Ising model on the square-hexagon-dodecagon lattice, with J₁, J₁′, J₂, J₃ and J₆

The infinite square-hexagon-dodecagon lattice has sites (1,−4), (3,−4), (4,−3), (4,−1), (−4,1), (3,1), (4,2), (−4,3), (1,3), (−3,4), (−1,4), (2,4), repeated with periods (5,5) and (−5,10), with metric R² = x² + xy + y². Each site has a spin σ = ±1, and H = Σ J σᵢσⱼ, counting each pair once, with couplings labelled by symmetry class.

class | R² | example | pairs per site
1 | 3 | (3,1) to (4,2) | 1/2
1′ | 3 | (4,−1) to (3,1) | 1/2
2 | 4 | (3,1) to (1,3) | 1/2
3 | 7 | (4,2) to (1,3) | 1/2
6 | 13 | (4,−1) to (1,3) | 1

Bound the ground-state energy per site, E₀, for (J₁, J₁′, J₂, J₃, J₆) = (12, −2, −2, −3, −1), (−8, 5, −6, 5, −4), (−3, 3, 2, −2, 3) and (3, −3, −2, −1, −1).

With spatial averages C = ⟨σᵢσⱼ⟩, the energy per site is E = (1/2)J₁C₁ + (1/2)J₁′C₁′ + (1/2)J₂C₂ + (1/2)J₃C₃ + J₆C₆. An inequality that holds in every state of a small cluster can be averaged over all the cluster's symmetry images. That makes it a linear constraint on these moments in any configuration, periodic or not. Below, a, b, c, … are the values on a cluster's sites, in order, and brackets give the classes of their pairs. Each step adds a constraint that the last optimum violates, and minimizes E again. The steps were picked from a wider search, with the final certificate known.

For (12, −2, −2, −3, −1), E = 6C₁ − C₁′ − C₂ − (3/2)C₃ − C₆. Term by term, E ≥ −21/2 at the moments (C₁, C₁′, C₂, C₃, C₆) = (−1, 1, 1, 1, 1).
On the right triangle a (3,1), b (4,2), c (1,3) [ab in class 1; ac in 2; bc in 3], ⟨(a+b−c)²⟩ = 3 + 2C₁ − 2C₂ − 2C₃ ≥ 1, as the sum is odd, so L₁ = 1 + C₁ − C₂ − C₃ ≥ 0. It was −2 at the last optimum; now linear programming gives E ≥ −17/2 at (−1, 1, −1, 1, 1).
On the triangle a (4,−1), b (3,1), c (1,3) [ab in 1′; bc in 2; ac in 6], (b+c−a)² ≥ 1 gives L₂ = 1 − C₁′ + C₂ − C₆ ≥ 0. It was −2; now E ≥ −15/2 at (−1, 1, 1, −1, 1).
On a (7,−1), b (6,−2), c (4,−1), d (1,3), e (2,4), f (6,1) [bc, de, fa in 1; ab in 1′; cd, ef in 6], one of a = b, b ≠ c, c = d, d ≠ e, e = f, f ≠ a must fail. Their failure rates obey (1 − C₁′)/2 + 3(1 + C₁)/2 + 2(1 − C₆)/2 ≥ 1, or L₃ = 4 + 3C₁ − C₁′ − 2C₆ ≥ 0. It was −2; now E ≥ −7 at (−1, 1, 0, 0, 0).
On the regular hexagon a (3,1), b (4,−1), c (6,−2), d (7,−1), e (6,1), f (4,2) [bc, de, fa in 1; ab, cd, ef in 1′], one of a = b, b ≠ c, c = d, d ≠ e, e = f, f ≠ a must fail. Their failure rates obey 3(1 − C₁′)/2 + 3(1 + C₁)/2 ≥ 1, or L₄ = 4 + 3C₁ − 3C₁′ ≥ 0. It was −2; now E ≥ −41/6 at (−1, 1/3, −1/3, 1/3, 1/3).
The certificate is E + 41/6 = (3/2)L₁ + (1/2)L₂ + (1/4)L₃ + (1/12)L₄ + (7/2)(1 + C₁), in which no term is negative. From above, a search of periodic cells suggests σ = −1 only at (2,−11), (2,−6), (4,−1), (3,1), (8,1), (11,1), (−11,2), (−6,2), (1,3), (−1,4), (1,8), (1,11), with periods (5,5), (15,−15) (24-site cell). Per cell 12 of 12, 4 of 12, 8 of 12, 4 of 12 and 8 of 24 pairs are antiparallel, which matches the optimum, so E₀ = −41/6.
Relative to the ordering energy (a uniformly random configuration’s energy minus this one’s), 41/6, the gap went 54%, 24%, 9.8%, 2.4%, 0, and dropping one constraint reopens it to 34% (L₁), 4.9% (L₂), 4.9% (L₃) or 2.4% (L₄). For general couplings the multipliers are −J₃/2 on L₁, (J₂ − J₃)/2 on L₂, (J₃ − J₂ − 2J₆)/4 on L₃, (J₃ + 2J₆ − 2J₁′ − J₂)/12 on L₄ and (J₁ + J₁′ + 2J₂ − J₃ + 2J₆)/2 on (1 + C₁). Varying J₃ alone, the proof holds for −4 ≤ J₃ ≤ −2. Below −4 the structure is beaten by σ = −1 only where 4x − y ≡ 4, 7, 8, 11 mod 15 (12-site cell), with moments (−1, −1, −1, 1, 1). Above −2 it is beaten by σ = −1 only at (4,−3), (4,−1), (6,1), (8,1), (4,2), (2,4), with periods (5,5), (−5,10) (12-site cell), with moments (−1, 1/3, 1, −1, 1/3).

For (−8, 5, −6, 5, −4), E = −4C₁ + (5/2)C₁′ − 3C₂ + (5/2)C₃ − 4C₆. With L₁ to L₄, E ≥ −16 at (1, −1, 1, −1, 1).
On the sites of L₂, (a+b−c)² ≥ 1 gives L₅ = 1 + C₁′ − C₂ − C₆ ≥ 0. It was −2; now E ≥ −11 at (1, 1, 1, −1, 1).
On the sites of L₁, (b+c−a)² ≥ 1 gives L₆ = 1 − C₁ − C₂ + C₃ ≥ 0. It was −2; now E ≥ −10 at (1, −1, −1, −1, 1).
On a (2,4), b (1,3), c (4,−1), d (6,−2), e (9,−1), f (6,1) [ab, cd in 1; ef in 3; bc, de, fa in 6], one of a = b, b = c, c = d, d = e, e ≠ f, f = a must fail. Their failure rates obey 2(1 − C₁)/2 + 3(1 − C₆)/2 + (1 + C₃)/2 ≥ 1, or L₇ = 4 − 2C₁ + C₃ − 3C₆ ≥ 0. It was −2; now E ≥ −33/4 at (1, −1, −1/2, −1/2, 1/2).
On the regular hexagon a (3,1), b (4,2), c (6,1), d (7,−1), e (6,−2), f (4,−1) [ab, cd, ef in 1; bc, de, fa in 1′], one of a = b, b ≠ c, c = d, d ≠ e, e = f, f ≠ a must fail. Their failure rates obey 3(1 − C₁)/2 + 3(1 + C₁′)/2 ≥ 1, or L₈ = 4 − 3C₁ + 3C₁′ ≥ 0. It was −2; now E ≥ −31/4 at (1/2, −5/6, −1/2, −1, 2/3).
On a (8,1), b (4,2), c (1,3), d (4,−1), e (6,−4), f (7,−1) [bc, de, fa in 3; ab, cd, ef in 6], one of a = b, b ≠ c, c = d, d ≠ e, e = f, f ≠ a must fail. Their failure rates obey 3(1 − C₆)/2 + 3(1 + C₃)/2 ≥ 1, or L₉ = 4 + 3C₃ − 3C₆ ≥ 0. It was −1; now E ≥ −23/3 at (2/3, −2/3, −1/3, −2/3, 2/3).
On a (4,−1), b (7,−1), c (3,1), d (6,1), e (4,2), f (1,3), g (2,4), add these lines, whose means follow the arrows:
  −(bd + ce + fg) → −3C₁
  de → C₁′
  −(cf + eg) → −2C₂
  cg + ef → 2C₃
  −(af + dg) → −2C₆
  ab − cd → 0, in a further class 4, with R² = 9
Over 2⁷ states the least sum is −4, so L₁₀ = 4 − 3C₁ + C₁′ − 2C₂ + 2C₃ − 2C₆ ≥ 0. It was −2/3; now E ≥ −7 at (5/9, −7/9, −5/9, −5/9, 7/9).
The certificate is E + 7 = L₅ + (1/4)L₇ + (1/6)L₈ + (1/12)L₉ + L₁₀. Take σ = −1 only at (−1,−6), (4,−6), (7,−6), (3,−4), (−1,−3), (6,−2), (4,−1), (−4,1), (6,1), (−6,2), (1,3), (−3,4), (2,4), (−4,6), (−2,6), (8,6), (−6,7), (1,8), with periods (15,0), (0,15) (36-site cell). Per cell 4 of 18, 16 of 18, 14 of 18, 14 of 18 and 4 of 36 pairs are antiparallel, which matches the optimum, so E₀ = −7.
Relative to the ordering energy, 7, the gap went 129%, 57%, 43%, 18%, 11%, 9.5%, 0, and dropping one constraint reopens it to 17% (L₅), 2.4% (L₇), 2.4% (L₈), 1.6% (L₉) or 9.5% (L₁₀). As C₁′ = −7/9 + (1/3)L₅ − (1/6)L₇ + (5/18)L₈ + (1/6)L₉ − (1/6)L₁₀, any configuration within ε of E₀ has −7/9 − (2/3)ε ≤ C₁′ ≤ −7/9 + 2ε.

For (−3, 3, 2, −2, 3), E = −(3/2)C₁ + (3/2)C₁′ + C₂ − C₃ + 3C₆. With L₁ to L₁₀, E ≥ −7 at (1, −1/3, −1, 1, −1).
On the sites of L₂, (a+b+c)² ≥ 1 gives L₁₁ = 1 + C₁′ + C₂ + C₆ ≥ 0. It was −4/3; now E ≥ −17/3 at (1, −1/3, 1/3, 1, −1).
On a (6,1), b (7,−1), c (6,−2), d (4,−1), e (1,3), f (2,4) [ab, cd, ef in 1; bc in 1′; de, fa in 6], one of a = b, b ≠ c, c = d, d ≠ e, e = f, f ≠ a must fail. Their failure rates obey 3(1 − C₁)/2 + (1 + C₁′)/2 + 2(1 + C₆)/2 ≥ 1, or L₁₂ = 4 − 3C₁ + C₁′ + 2C₆ ≥ 0. It was −4/3; now E ≥ −5 at (1, 1, −1, 1, −1).
On a (7,−1), b (8,1), c (4,2), d (1,3), e (4,−1), f (6,−4) [ab, cd, ef in 3; bc, de, fa in 6], one of a = b, b ≠ c, c = d, d ≠ e, e = f, f ≠ a must fail. Their failure rates obey 3(1 − C₃)/2 + 3(1 + C₆)/2 ≥ 1, or L₁₃ = 4 − 3C₃ + 3C₆ ≥ 0. It was −2; now E ≥ −13/3 at (1, −1/3, −1/3, 1, −1/3).
The certificate is E + 13/3 = L₁₁ + (1/2)L₁₂ + (1/3)L₁₃. Take σ = −1 only at (2,−11), (2,−6), (4,−6), (3,1), (6,1), (8,1), (−11,2), (−6,2), (1,3), (−6,4), (1,6), (1,8), with periods (5,5), (15,−15) (24-site cell). Per cell 4 of 12, 12 of 12, 0 of 12, 4 of 12 and 24 of 24 pairs are antiparallel, and the moments are (1/3, −1, 1, 1/3, −1), so E₀ = −13/3.
Relative to the ordering energy, 13/3, the gap went 62%, 31%, 15%, 0, and dropping one constraint reopens it to 46% (L₁₁), 15% (L₁₂) or 15% (L₁₃). The simpler choice of σ = −1 only where x − y ≡ 1 mod 3 (12-site cell) has moments (1, 1, −1, −1, −1), so the certificate's nonzero term is L₁₃ = 4, and it lies (1/3)·4 = 4/3 above the lower bound.

For (3, −3, −2, −1, −1), E = (3/2)C₁ − (3/2)C₁′ − C₂ − (1/2)C₃ − C₆. With L₁ to L₁₃, E ≥ −23/6 at (−1/3, 1, 1, −1/3, 1).
The certificate is E + 23/6 = (1/2)L₁ + (1/3)L₃ + (7/6)(1 − C₁′) + (1/2)(1 − C₂) + (1/3)(1 − C₆). Take σ = −1 only where x − y ≡ 2, 5, 7, 23, 25, 28 mod 30 (24-site cell). Per cell 8 of 12, 0 of 12, 0 of 12, 8 of 12 and 0 of 24 pairs are antiparallel, which matches the optimum, so E₀ = −23/6.
Relative to the ordering energy, 23/6, dropping one constraint reopens the gap to 17% (L₁). Dropping just L₃ costs nothing. For general couplings the multipliers are −J₃/2 on L₁, (J₁ + J₃)/6 on L₃, (−J₁ − 3J₁′ − J₃)/6 on (1 − C₁′), (J₃ − J₂)/2 on (1 − C₂) and (−J₁ − J₃ − 3J₆)/3 on (1 − C₆). Varying J₆ alone, the proof holds for J₆ ≤ −2/3.

The searches whose results were kept took 0.08 s, with candidate clusters and inequalities already listed.